Frustrating spins 1/2 on a 13-site fragment of the face-centred cubic lattice

All 13 sites have spin s = 1/2. H = Σ J Sᵢ·Sⱼ over 18 bonds:
J = 1 on 1–3, 1–4, 2–5, 2–6, 3–7, 4–8, 5–7, 6–8, 7–9, 7–11, 7–12, 8–10, 8–11, 8–13
J = x on 9–11, 10–11, 11–12, 11–13
As x rises from 0, bound the first point x* at which the ground state's total spin changes.

Bounds are rounded outwards (lower ones down, upper ones up), and the intercepts and slopes of the states' lines are rounded up. Percentages come from the printed bounds.

Write H = A + xB. For x ≤ 0, Lieb–Mattis applies to the sublattices {1,2,7,8} and {3,4,5,6,9…13}, of spins 4×1/2 = 2 and 9×1/2 = 9/2, so S = 5/2. Let E be the lowest energy with S = 5/2, and F that of the other 6 sectors. Certified diagonalization (0.1 s) gives, at x = 0:
S | multiplets | energy ≥ | slope ⟨B⟩ ≤
1/2 | 429 | −4.613 | −0.137
3/2 | 572 | −4.961 | 0.438
5/2 | 429 | −5.224 | 0.945
7/2 | 208 | −3.996 | 0.952
9/2 | 65 | −2.593 | 0.956
11/2 | 12 | 0.325 | 0.944
The one sector left out has energy ≥ 3.499.

Split B into solvable pieces, with S(…) summing spins:
  S₁₁·S(9,10,12,13) ≥ −(1/2)×(2 + 1) = −1.5
So B ≥ −1.5. By Weyl, F ≥ −4.961 − 1.5x while E's state at x = 0 gives E ≤ −5.223 + 0.945x, so x* ≥ 0.262/2.445 ≥ 0.107.

E and F are concave, so they lie above their chords and below their states' lines ⟨A⟩ + x⟨B⟩. The spin holds while one of E's lines is under F's chords, and has changed once one of F's lines is under E's chords. A coarse scan first finds the spin changed at x = 0.5, so start there.
x = 0.5: E ≥ −4.763 with line −5.196 + 0.868x, and F ≥ −5.091 (S = 3/2) with line −4.395 − 1.39x.
  −5.223 + 0.945x minus F's chord is −0.262 at 0 and 0.3405 at 0.5, so x* ≥ 0.5×0.262/0.6025 ≥ 0.21.
  −4.395 − 1.39x minus E's chord is 0.829 at 0 and −0.327 at 0.5, so x* ≤ 0.5×0.829/1.156 ≤ 0.36.
x = 0.3: E ≥ −4.943 with line −5.218 + 0.921x, and F ≥ −4.832 (S = 3/2) with line −4.957 + 0.418x.
  [0, 0.3] is safe: at worst, at 0.3, −4.941 < −4.832.
  −5.218 + 0.921x minus F's chord is −0.1097 at 0.3 and 0.3335 at 0.5, so x* ≥ 0.3 + 0.2×0.1097/0.4432 ≥ 0.3495.
  −4.395 − 1.39x minus E's chord is 0.131 at 0.3 and −0.327 at 0.5, so x* ≤ 0.3 + 0.2×0.131/0.458 ≤ 0.3573.
x = 0.36: E ≥ −4.8878 with line −5.2156 + 0.911x, and F ≥ −4.8988 (S = 3/2) with line −4.4139 − 1.3466x.
  −5.2156 + 0.911x minus F's chord is −0.1103 at 0.3 and 0.01116 at 0.36, so x* ≥ 0.3 + 0.06×0.1103/0.12146 ≥ 0.3544.
  −4.4139 − 1.3466x minus E's chord is 0.12512 at 0.3 and −0.010876 at 0.36, so x* ≤ 0.3 + 0.06×0.12512/0.135996 ≤ 0.3553.

So 0.3544 ≤ x* ≤ 0.3553. The width is 0.25% of the lower end, and Weyl's bound reached 30% of that end. To first order in x, S = 3/2 would cross at (−4.961 + 5.224)/(0.945 − 0.438) ≈ 0.519. Classical spins start to cant near 0.333. Further diagonalization finds a ground state with S = 3/2 at x = 0.356, 0.5, 1, 1.5, 2, 3, 5 and 10.